A particle in a polyiamond of 30 triangles

·· ·· ▼A ▲B ▼C ▲D ▼E ▲F ··
▲G ▼H ▲I ▼J ▲K ▼L ▲M ▼N ··
▼O ▲P ▼Q ▲R ▼S ▲T ▼U ▲V ▼W
·· ▼X ▲Y ▼Z ▲a ▼b ▲c ▼d ··

These equilateral triangles of side 1 are joined along their common edges. Bound the lowest eigenvalue λ₁ of the continuum −∇² with hard walls. Which corners limit the accuracy?

Bounds are rounded outwards (lower ones down, upper ones up), and the tabulated levels μ are rounded down. Gaps come from the printed bounds.

The area is 15√3/2, so Faber–Krahn gives λ₁ ≥ 1.398. Along the three lattice directions, chord lengths ℓ are at most (5, 4, 4) in S, T and U; (4, 4, 4) in J, K, L, M and b; (5, 4, 3) in P, Q and R. Each chord costs at least π²/ℓ², |∇ψ|² is 2/3 of the three squared derivatives' sum, and no triangle, listed or not, has a smaller Σ1/ℓ² than the first, so λ₁ ≥ (2π²/3)(1/25 + 1/16 + 1/16) ≥ 1.085.

Crouzeix–Raviart functions are linear on each triangle and match only at edge midpoints. Their lowest level μ obeys μu = 16u − 4s, where s sums u over the other edges of an edge's two triangles. By Collatz–Wielandt, the largest s/u for any positive u on the 37 inner edges bounds μ from below:

edge | u | s | s/u ≤
AB | 23 | 29 + 52 = 81 | 3.522
BC | 29 | 23 + 52 + 30 = 105 | 3.621
BJ | 52 | 23 + 29 + 61 + 75 = 188 | 3.616
CD | 30 | 29 + 26 + 53 = 108 | 3.600
DE | 26 | 30 + 53 + 11 = 94 | 3.616
DL | 53 | 30 + 26 + 75 + 61 = 192 | 3.623
EF | 11 | 26 + 13 = 39 | 3.546
FN | 13 | 11 + 36 = 47 | 3.616
GH | 13 | 10 + 37 = 47 | 3.616
GO | 10 | 13 + 22 = 35 | 3.500
HI | 37 | 13 + 61 + 58 = 132 | 3.568
IJ | 61 | 52 + 37 + 58 + 75 = 222 | 3.640
IQ | 58 | 37 + 61 + 47 + 66 = 211 | 3.638
JK | 75 | 52 + 61 + 75 + 84 = 272 | 3.627
KL | 75 | 53 + 75 + 84 + 61 = 273 | 3.640
KS | 84 | 75 + 75 + 78 + 78 = 306 | 3.643
LM | 61 | 53 + 75 + 36 + 57 = 221 | 3.623
MN | 36 | 13 + 61 + 57 = 131 | 3.639
MU | 57 | 61 + 36 + 65 + 45 = 207 | 3.632
OP | 22 | 10 + 47 + 23 = 80 | 3.637
PQ | 47 | 58 + 22 + 23 + 66 = 169 | 3.596
PX | 23 | 22 + 47 + 14 = 83 | 3.609
QR | 66 | 58 + 47 + 78 + 56 = 239 | 3.622
RS | 78 | 84 + 66 + 56 + 78 = 284 | 3.642
RZ | 56 | 66 + 78 + 28 + 32 = 204 | 3.643
ST | 78 | 84 + 78 + 65 + 56 = 283 | 3.629
TU | 65 | 57 + 78 + 56 + 45 = 236 | 3.631
Tb | 56 | 78 + 65 + 32 + 28 = 203 | 3.625
UV | 45 | 57 + 65 + 19 + 22 = 163 | 3.623
VW | 19 | 45 + 22 = 67 | 3.527
Vd | 22 | 45 + 19 + 14 = 78 | 3.546
XY | 14 | 23 + 28 = 51 | 3.643
YZ | 28 | 56 + 14 + 32 = 102 | 3.643
Za | 32 | 56 + 28 + 32 = 116 | 3.625
ab | 32 | 56 + 32 + 28 = 116 | 3.625
bc | 28 | 56 + 32 + 14 = 102 | 3.643
cd | 14 | 22 + 28 = 50 | 3.572

So μ ≥ 16 − 4×51/14 = 10/7, from KS, RZ, XY, YZ and bc. Liu's bound 1/λ₁ ≤ 1/μ + (0.1893h)² allows for what such functions miss on triangles of side h. With h = 1 it gives λ₁ ≥ 1.359. From above, take a continuous piecewise linear ψ with these values on the lattice with h = 1/2, where dots lie on the wall:

         ·   ·   ·   ·   ·   ·   ·
           ·   3   6   7   6   3   ·
     ·   ·   ·   9  13  12   8   3   ·
   ·   3   7  12  17  17  14   7   ·
 ·   3   8  13  18  20  18  11   ·   ·   ·
   ·   5  11  16  19  19  15   8   2   ·
     ·   6  11  14  15  13   9   4   ·
       ·   4   7   8   8   6   4   ·
         ·   ·   ·   ·   ·   ·   ·

With Σψ² = 5548 and Σψψ′ = 14894 over neighbouring pairs, λ₁ ≤ 32(16644 − 14894)/(16644 + 14894) ≤ 1.776. On finer meshes, the same two methods give:

h | edges | μ | lower | upper | gap/upper | time
1/2 | 164 | 1.5898 | 1.567 | 1.766 | 11% | 20 ms
1/4 | 688 | 1.631 | 1.625 | 1.698 | 4.3% | 30 ms
1/8 | 2816 | 1.648 | 1.646 | 1.675 | 1.7% | 70 ms
1/16 | 11392 | 1.655 | 1.654 | 1.667 | 0.78% | 1.0 s (also bounding λ₂ to λ₅)

The finest mesh also proves λ₂ ≥ ρ = 3.68. For a normalized trial state u of energy Λ < ρ and a field σ with div σ = −Λu, let η² = ∫|σ − ∇u|². Lehmann–Goerisch gives 1/λ₁ ≤ 1/Λ + ρη²/(Λ²(ρ − Λ)).

degree | triangles | η² | lower | upper Λ | gap/upper | time
2 | 120 | 0.0204 | 1.638 | 1.675 | 2.2% | 20 ms
4 | 120 | 0.0054 | 1.6540 | 1.66382 | 0.59% | 30 ms
2 | 184, graded | 0.0028 | 1.6578 | 1.66293 | 0.31% | 20 ms
4 | 248, graded | 2.5×10⁻⁵ | 1.660472 | 1.6605182 | 0.0028% | 50 ms

At a corner of angle θ, ψ grows as r to the power 180°/θ. With degree 4 and no grading, the small triangles that touch singular corners hold these shares of η²:

corner shared by | angle | exponent | share
ABHIJ | 300° | 3/5 | 54.5%
MNUVW | 300° | 3/5 | 44.9%
the other six together | – | – | 0.1%

The rest of the mesh holds 0.5%.